Consistent marginals for the spin-(1, ½) XXZ bond-alternating chain

Each cell n ∈ ℤ has spins aₙ and bₙ of lengths 1 and ½ (ħ = 1), and

H = Σₙ [−(aˣₙbˣₙ + aʸₙbʸₙ) + 0.5 (aᶻₙbᶻₙ + bˣₙaˣₙ₊₁ + bʸₙaʸₙ₊₁) − 0.25 bᶻₙaᶻₙ₊₁].

Bound the ground-state energy per cell, e, by requiring a cluster's density matrix to look translation invariant.

Gaps and percentages come from the printed, rounded numbers, unless stated otherwise.

On the consecutive sites a₁, b₁, a₂, b₂, a₃ (written a₁…a₃), sharing each term equally among its copies gives

K = −(1/2) (aˣ₁bˣ₁ + aʸ₁bʸ₁ + aˣ₂bˣ₂ + aʸ₂bʸ₂) + (1/4) (aᶻ₁bᶻ₁ + aᶻ₂bᶻ₂ + bˣ₁aˣ₂ + bʸ₁aʸ₂ + bˣ₂aˣ₃ + bʸ₂aʸ₃) − (1/8) (bᶻ₁aᶻ₂ + bᶻ₂aᶻ₃),

whose translates add up to H. The lowest sectors of K begin at −1.0132 for total Sᶻ = 0 (26 states), −0.992 for ±1 (22) and −0.899 for ±2 (13). So e ≥ −1.0132 (bounds are verified and rounded outwards). Averaged over translations, the true state has the same reduced density matrix (marginal) on a₁b₁a₂ and a₂b₂a₃, and minimizing ⟨K⟩ under that condition raises the bound to −1.0005. To see what matters, each row below requires one more operator to have the same mean on all its copies in the cluster. Each was picked for its gain and simplicity, from up to 13 tried at that step.

operator | copies' means in the previous optimal density matrix | e ≥ | part of the full gain so far | lost if only this row is dropped (from unrounded values)
(aᶻₙ)² | 0.53, 0.53, 0.30 | −1.0048 | 66% | 4%
bˣₙaˣₙ₊₁ + bʸₙaʸₙ₊₁ | −0.364, −0.444 | −1.0025 | 84% | under 0.1%
bᶻₙaᶻₙ₊₁ | −0.012, 0.003 | −1.0023 | 86% | 0.1%
aˣₙbˣₙ + aʸₙbʸₙ | 0.692, 0.686 | −1.0020 | 88% | 4%
{aₙ·aₙ₊₁, aₙ₊₁·bₙ} (anticommutator) | 0.963, 1.017 | −1.0018 | 90% | 3%
(aᶻₙ)²bˣₙaˣₙ₊₁ + (aᶻₙ)²bʸₙaʸₙ₊₁ | −0.116, −0.109 | −1.0016 | 91% | 2%
(aₙ·aₙ₊₁)² | 2.018, 2.037 | −1.0015 | 92% | 0.6%

The multipliers of these conditions add terms that cancel between translates. Rounded, they give the certificate

K′ = −0.15 (aˣ₁bˣ₁ + aʸ₁bʸ₁) − 0.85 (aˣ₂bˣ₂ + aʸ₂bʸ₂) + 0.25 aᶻ₁bᶻ₁ + 0.25 aᶻ₂bᶻ₂ + 0.25 (bˣ₁aˣ₂ + bʸ₁aʸ₂) + 0.25 (bˣ₂aˣ₃ + bʸ₂aʸ₃) − 0.14 bᶻ₁aᶻ₂ − 0.11 bᶻ₂aᶻ₃ + 0.03 (aᶻ₁)² − 0.01 (aᶻ₂)² − 0.02 (aᶻ₃)² − 0.01 {a₁·a₂, a₂·b₁} + 0.01 {a₂·a₃, a₃·b₂} − 0.06 [(aᶻ₁)²bˣ₁aˣ₂ + (aᶻ₁)²bʸ₁aʸ₂] + 0.06 [(aᶻ₂)²bˣ₂aˣ₃ + (aᶻ₂)²bʸ₂aʸ₃] − 0.01 (a₁·a₂)² + 0.01 (a₂·a₃)².

The lowest sectors of K′ begin at −1.00222 for total Sᶻ = 0, −1.000 for ±1 and −0.920 for ±2. So e ≥ −1.0023. The last row's −1.0015 uses the multipliers before rounding, and the full −1.0005 uses all the conditions, in separate certificates.

Matrix-product states of bond dimension χ give e ≤ −0.973 (χ = 2), −0.983 (χ = 4), −0.984 (χ = 8) and −0.9851 (χ = 16 to 32). The best product state found has −0.7500, so the correlation energy is about 0.2351. The table's three lower bounds impose no condition, equal means for the terms of H, and equal marginals. The gap from the third to −0.9851 is given relative to the correlation energy.

best cluster tried of each length | states | no condition | terms of H | marginals | gap | time
a₁b₁a₂ | 18 | −1.034 | −1.034 | −1.033 | 20% | 0.03 s
a₁…b₂ | 36 | −1.036 | −1.033 | −1.033 | 20% | 0.04 s
a₁…a₃ | 108 | −1.0132 | −1.009 | −1.0005 | 6.6% | 0.1 s
a₁…b₃ | 216 | −1.0047 | −0.998 | −0.997 | 5.1% | 0.2 s
a₁…a₄ | 648 | −1.0016 | −0.997 | −0.9952 | 4.3% | 1 s

Hence −0.9952 ≤ e ≤ −0.9851. The lower bound comes from the marginals on a₁…a₄, by a separate certificate that is not printed. On a₁…a₄, operators outside H close 15% of the gap left at −0.997.

uncertified mean | optimum on 5 spins | on 7 | trial state
aˣₙbˣₙ + aʸₙbʸₙ | 0.689 | 0.687 | 0.685
aᶻₙbᶻₙ | −0.236 | −0.239 | −0.239
bˣₙaˣₙ₊₁ + bʸₙaʸₙ₊₁ | −0.391 | −0.379 | −0.363
bᶻₙaᶻₙ₊₁ | −0.006 | −0.005 | −0.005
(aᶻₙ)² | 0.520 | 0.526 | 0.531
{aₙ·aₙ₊₁, aₙ₊₁·bₙ} | 0.962 | 0.931 | 0.901
(aᶻₙ)²bˣₙaˣₙ₊₁ + (aᶻₙ)²bʸₙaʸₙ₊₁ | −0.109 | −0.111 | −0.116
(aₙ·aₙ₊₁)² | 2.021 | 1.990 | 1.926

The optimum has entropy 1.31 bits on a₁…a₃ but 1.80 on a₁b₁a₂, a drop that no translation-invariant state can have. On a₁…a₄ the drop is 0.79 bits.

With coefficient g on O = bᶻₙaᶻₙ₊₁, equal marginals within a₁…b₃ and freshly optimized trial states with χ ≤ 16 give:

g | e ≥ | e ≤ | product state | gap | ⟨O⟩ at the optimum | in the trial state
−0.125 | −0.999 | −0.986 | −0.750 | 5.5% | −0.025 | −0.024
−0.25 | −0.997 | −0.9851 | −0.7500 | 5.1% | −0.006 | −0.005
−0.375 | −0.998 | −0.985 | −0.750 | 5.5% | 0.018 | 0.016
−0.5 | −1.002 | −0.989 | −0.750 | 5.4% | 0.044 | 0.039
−0.75 | −1.020 | −1.006 | −0.750 | 5.5% | 0.111 | 0.103